Anticommutation bounds for the Kitaev model on a 10-site fragment of the kagome lattice

With Pauli matrices X, Y, Z on 10 sites, H is the sum of
−XᵢXⱼ on i–j = 3–7, 4–5, 6–8, 9–10
−YᵢYⱼ on i–j = 2–6, 3–4, 5–8, 7–9
−3ZᵢZⱼ on i–j = 1–3, 4–7, 5–6, 8–10
Bound its lowest eigenvalue E₀.

Bounds are rounded outwards (lower ones down, upper ones up). Percentages come from the printed bounds.

The 12 terms alone give E₀ ≥ −8×1 − 4×3 = −20. If strings P anticommute in pairs, (Σ cP)² = Σ c². Split H into such groups, and add up their minima:
  −X₃X₇ − Y₃Y₄ − 3Z₁Z₃ ≥ −√11
  −X₄X₅ − Y₅Y₈ ≥ −√2
  −X₆X₈ − Y₂Y₆ − 3Z₅Z₆ ≥ −√11
  −X₉X₁₀ − 3Z₈Z₁₀ ≥ −√10
  −Y₇Y₉ − 3Z₄Z₇ ≥ −√10
So E₀ ≥ −2×√11 − √2 − 2×√10 ≥ −14.373.

Halving some terms between two groups does better:
  −0.5X₃X₇ − Y₃Y₄ − 3Z₁Z₃ ≥ −√10.25
  −0.5X₃X₇ − Y₇Y₉ − 3Z₄Z₇ ≥ −√10.25
  −X₄X₅ − 0.5Y₅Y₈ − 1.5Z₅Z₆ ≥ −√3.5
  −0.5X₆X₈ − Y₂Y₆ − 1.5Z₅Z₆ ≥ −√3.5
  −0.5X₆X₈ − 0.5Y₅Y₈ − 1.5Z₈Z₁₀ ≥ −√2.75
  −X₉X₁₀ − 1.5Z₈Z₁₀ ≥ −√3.25
So E₀ ≥ −2×√10.25 − 2×√3.5 − √2.75 − √3.25 ≥ −13.606.

From above, take a stabilizer state with Z₁Z₃ = Z₄Z₇ = Z₅Z₆ = Z₈Z₁₀ = +1. The other 8 terms average 0, as each anticommutes with one of these (X₃X₇ with Z₁Z₃, X₄X₅ with Z₄Z₇, X₆X₈ with Z₅Z₆, X₉X₁₀ with Z₈Z₁₀, Y₂Y₆ with Z₅Z₆, Y₃Y₄ with Z₁Z₃, Y₅Y₈ with Z₅Z₆, Y₇Y₉ with Z₄Z₇). So E₀ ≤ −4×3 = −12.

Diagonalization certifies −13.10477 ≤ E₀ ≤ −13.10476. Relative to that upper bound, the groups are 3.8% off and the stabilizer state 8.4%. A moment bound minimizes ⟨H⟩ requiring only ⟨O†O⟩ ≥ 0, for O in the span of 1 and:
  the 30 single Paulis (12 moments after symmetry): no gain over −20
  the 12 terms, knowing only which anticommute (Lovász): E₀ ≥ −13.521, 3.2% off
  the terms, with their true products (58 moments): E₀ ≥ −13.521, 3.2% off
  + all strings on a site or bond (101 moments): E₀ ≥ −13.521, 3.2% off
  + products of touching terms (188 moments, 0.1 s): E₀ ≥ −13.122, 0.13% off
  + products of any two terms (405 moments, 0.3 s): E₀ ≥ −13.10477, <0.001% off

Uncertified means of each type of term:
term | Lovász | last relaxation | a ground state
XX | 0.337 | 0.250 | 0.250
YY | 0.375 | 0.326 | 0.326
ZZ | 0.889 | 0.900 | 0.900